One proton and seven neutrons in the 0g9/2 shell with J = 0 and J = 9 pairing: bounds on the lowest T = 3 level

One proton and seven neutrons occupy one j = 9/2 orbit, a finite basis of 20 states, as in the simplest model of ⁸⁸Nb on a ⁸⁰Zr core. In MeV,
H = −n₀ − 0.5 n₉,
where n_J counts the pairs of angular momentum J = 0, …, 9 (isospin 1 for even J, 0 for odd). Bound E, the lowest of the 83 levels with isospin T = 3 and any total spin I.

Bounds are rounded outwards (lower ones down, upper ones up). Gaps and percentages come from the printed numbers.

⟨H⟩ depends only on the mean n_J ≥ 0, so minimizing it under any conditions that every state obeys bounds E from below. There are 8·7/2 = 28 pairs, so E ≥ 28·(−1) = −28. Written as a sum over pairs, T² fixes Y = n₀ + n₂ + n₄ + n₆ + n₈ at T(T + 1)/2 + 3·8·6/8 = 24. These sum rules give −26.00, at n₀ = 24 and n₉ = 4.

The square of the rank-k multipole operator (k = 1, …, 9) can't be negative. Recoupled into pairs, it is G_k = 8 + 2 Σ R_k(J) n_J ≥ 0, with R_k(J) = −10(−1)^J{9/2 9/2 J; 9/2 9/2 k} (a 6j symbol). The isovector one (k ≥ 1) is G′_k = 24 + 2 (Σ_(J even) − 3 Σ_(J odd)) R_k(J) n_J ≥ 0. The SO(5) quasi-spin Casimir gives n₀ = [(8 − v)(18 − v)/4 + t(t + 1) − 12]/10 at seniority v and reduced isospin t. State counting allows (v, t) = (2, 1), (2, 0), (4, 2) and (4, 1), with n₀ = 7/5, 6/5, 4/5 and 2/5, so 2/5 ≤ n₀ ≤ 7/5.

Of these 20 inequalities the minimum violates eleven. Each step imposes the violated one that raises the bound most. Only the closest runners-up are named, and bounds come from the unrounded minima.
1. Imposing n₀ ≤ 7/5 gives E ≥ −3.40, at n₀ = 7/5, n₂ = 113/5 and n₉ = 4. In its place, G₉ (which was −40) would give −7.27, G₅ (which was −40) would give −10.61 and G₇ (which was −40) would give −12.54.
2. G₁ = 8 − (198 n₀ + 190 n₁ + 174 n₂ + 150 n₃ + 118 n₄ + 78 n₅ + 30 n₆ − 26 n₇ − 90 n₈ − 162 n₉)/99 is −28.0 there. Imposing G₁ ≥ 0 gains nothing, but moves the minimum to n₀ = 7/5, n₄ = 303/55, n₆ = 188/11 and n₉ = 4.
3. G₂ = 8 + (66 n₀ + 58 n₁ + 43 n₂ + 23 n₃ + n₄ − 19 n₅ − 32 n₆ − 32 n₇ − 12 n₈ + 36 n₉)/33 is −41/33 there. Imposing G₂ ≥ 0 gains nothing, but moves the minimum to n₀ = 7/5, n₂ = 41/21, n₄ = 81/35, n₆ = 55/3 and n₉ = 4.
4. G₆ = 8 + (858 n₀ + 130 n₁ − 416 n₂ − 160 n₃ + 328 n₄ + 104 n₅ − 365 n₆ + 247 n₇ − 75 n₈ + 9 n₉)/429 is −4.84 there. Imposing G₆ ≥ 0 gains nothing, but moves the minimum to n₀ = 7/5, n₂ ≈ 0.642, n₄ ≈ 5.04, n₆ ≈ 16.50, n₈ ≈ 0.423 and n₉ = 4.
5. G₇ = 8 − (43758 n₀ − 5746 n₁ − 21216 n₂ + 11424 n₃ + 11288 n₄ − 19176 n₅ + 12597 n₆ − 4603 n₇ + 927 n₈ − 81 n₉)/21879 is −6.28 there. Imposing G₇ ≥ 0 gains nothing, but moves the minimum to n₀ = 7/5, n₂ ≈ 3.723, n₄ ≈ 4.025, n₆ ≈ 11.472, n₈ ≈ 3.380 and n₉ = 4.
6. G₉ = 8 − (92378 n₀ − 75582 n₁ + 50388 n₂ − 27132 n₃ + 11628 n₄ − 3876 n₅ + 969 n₆ − 171 n₇ + 19 n₈ − n₉)/46189 is −0.117 there. Imposing G₉ ≥ 0 gains nothing, but moves the minimum to n₀ = 7/5, n₂ ≈ 3.64, n₄ ≈ 3.92, n₆ ≈ 11.42, n₈ ≈ 3.63 and n₉ = 4.
7. G′₁ = 24 − (198 n₀ − 570 n₁ + 174 n₂ − 450 n₃ + 118 n₄ − 234 n₅ + 30 n₆ + 78 n₇ − 90 n₈ + 486 n₉)/99 is −9.67 there. Imposing G′₁ ≥ 0 gains nothing, but moves the minimum to n₀ = 7/5, n₂ ≈ 2.12, n₄ ≈ 1.86, n₆ ≈ 10.35, n₈ ≈ 8.27 and n₉ = 4.
Now all 20 hold, and G₁, G₂ and G₉ are no longer tight. The linear program's multipliers give a certificate, in which no term after the first is negative in this sector. Using Σ n_J = 28,
H = −3.4 + 0.5 n₁ + 0.5 n₃ + 0.5 n₅ + 0.5 n₇ + (7/5 − n₀) + 0.5 (Y − 24) ≥ −3.4.
Leaving out one group at a time, the linear program falls to −4.01 without seniority, and can spare the G′_k, the even-rank G_k or the odd-rank G_k.

Trial states in this sector bound E from above. The best T = 3 vector in 88 determinants (20 ms), with n_J ≈ 1.37, 0.40, 2.64, 0.29, 4.41, 0.59, 6.58, 1.04, 9.01, 1.68, gives E ≤ −2.20. The best vector's excess of 1.20 MeV over −3.40 comes from the certificate's terms (multiplier times value in the unrounded state), led by 0.5·1.04 for n₇ (43%), 0.5·0.587 for n₅ (24%), 0.5·0.403 for n₁ (17%), 0.5·0.294 for n₃ (12%) and 1·0.0339 for (7/5 − n₀) (3%). The other 1% is rounding.

For O of the form a†a†a† (T1) or a†a†a (T2), the three-body terms of O†O + OO† ≥ 0 cancel, which leaves 49 matrix conditions on the n_J, of size ≤ 10. Step 7 violates 15, above all T2 at rank 5/2 and isospin 1/2. That one implies 31 n₀ − 32 n₁ + 28 n₂ − 23 n₃ + 41 n₄ + 96 n₅ − 27 n₆ + 70 n₇ − n₈ − 28 n₉ ≥ 0, where step 7 has −221, and this cut alone gains nothing. With all 49, a minimum (uncertified) has n_J ≈ 1.40, 0.39, 3.05, 0.55, 4.65, 0.19, 5.75, 0.27, 9.14, 2.60.
conditions | E ≥ | gap | time
sum rules | −26.00 | 2429% | <1 ms
linear program | −3.40 | 122% | 2 ms
+ T1 | −3.40 | 122% | 30 ms
+ T2 | −2.70 | 51% | 90 ms
Gaps to the upper bound are shares of the 0.98 MeV of binding below −1.22, the mean energy of all T = 3 states. So −2.70 ≤ E ≤ −2.20 MeV, with the lower bound from the T2 row, whose own certificate isn't printed.

With one proton, other numbers of neutrons and the least isospin that each allows, the two lower bounds and the upper one are:
neutrons | levels | linear program | + T1, T2 | E ≤
5 | 156 | −2.90 | −2.57 | −2.04
6 | 136 | −3.65 | −3.02 | −2.55
7 | 83 | −3.40 | −2.70 | −2.20
8 | 34 | −3.90 | −2.91 | −2.51
9 | 9 | −3.50 | −2.30 | −1.94
The second difference E(6) + E(8) − 2E(7) is therefore between −1.53 and 0.34 MeV. Its sign is left open.